Casimir inequalities for the spin-½ Heisenberg dimerized J₁–J₂ chain

Each cell n ∈ ℤ has spins aₙ and bₙ of length ½ (ħ = 1), and

H = Σₙ [2 aₙ·bₙ − 4 bₙ·aₙ₊₁ + aₙ·aₙ₊₁ + bₙ·bₙ₊₁].

Bound the ground-state energy per cell, e, in exact rationals by adding angular momenta.

Bounds and percentage ranges are rounded outwards (lower ends down, upper ends up). The gap and percentages come from the printed bounds.

Averaged over n, let x = ⟨aₙ·bₙ⟩, y = ⟨bₙ·aₙ₊₁⟩ and z = ⟨aₙ·aₙ₊₁ + bₙ·bₙ₊₁⟩/2, so that e = 2x − 4y + 2z. A block here is two groups of spins, with one coupling inside each and one between them. The pairs in a group of total length A add up to [A(A + 1) − Σs(s + 1)]/2, and groups of lengths A ≥ B have a scalar product in [−B(A + 1), AB]. A block's lowest level, averaged over its images under the lattice's symmetries, is a linear inequality on the means, and a linear program combines these.

Single bonds give x ≥ −3/4, y ≤ 1/4 and z ≥ −3/4, so e ≥ −3/2 − 1 − 3/2 = −4.

Blocks of three spins:
- a₁·(b₁ + a₂) ≥ −½×(1 + 1), so x + z ≥ −1 (the last optimum had −3/2).
Then e = 2(x + z) − 4y ≥ −2 − 1 = −3. An optimal point is x = −1/2, y = 1/4, z = −1/2. Such blocks of four, five or six gain nothing in x, y and z alone.

All two-group blocks of up to six among seven consecutive spins (ordered a₁, b₁, a₂, …), with 9 unknowns, stay at −3.

From above, take products of blocks in which two groups at full length are coupled to their least total spin. The projection theorem gives the moments, and a bond between blocks has their product. Periods of 1, 2, 3 and 4 cells were searched.
- Single spins, repeated every two cells: point a₁, b₂ up and b₁, a₂ down. Then x = −1/4, y = 1/4 and z = −1/4, so e ≤ −2.
- Pairs: nothing lower was found.
- Up to four spins: nothing lower was found.

Numerically, weighted clusters of 13 spins certify e ≥ −2.560 (5 s for the best cluster tried), and a matrix-product state of bond dimension 32 certifies e ≤ −2.548 (0.5 s). The gap between the rational bounds −3 and −2 is 1.00, about 39% of |e| ≈ 2.548. By the numerical bounds, the rational lower bound's own error is 44 to 46% of that gap.

The matrix-product state has x = −0.500, y = 0.229 and z = −0.316 (uncertified). Its excess over −3 is the sum of each inequality's slack times its multiplier:

inequality | slack | multiplier | product
x + z ≥ −1 | 0.184 | 2 | 0.368
y ≤ 1/4 | 0.021 | 4 | 0.084

These products, from the rounded means, add up to 0.452.

With coupling J on the z bonds, e = 2x − 4y + 2Jz. Other blocks then matter too:
- a₂·(a₁ + b₂ + a₃) ≥ −½×(3/2 + 1), so x + 2z ≥ −5/4.
- a₂·(a₁ + a₃) ≥ −½×(1 + 1), so z ≥ −1/2.

J | optimal x, y, z | e ≥
0 to 2 | −3/4, 1/4, −1/4 | −5/2 − (1/2)J
2 to 16 | −1/4, 1/4, −1/2 | −3/2 − J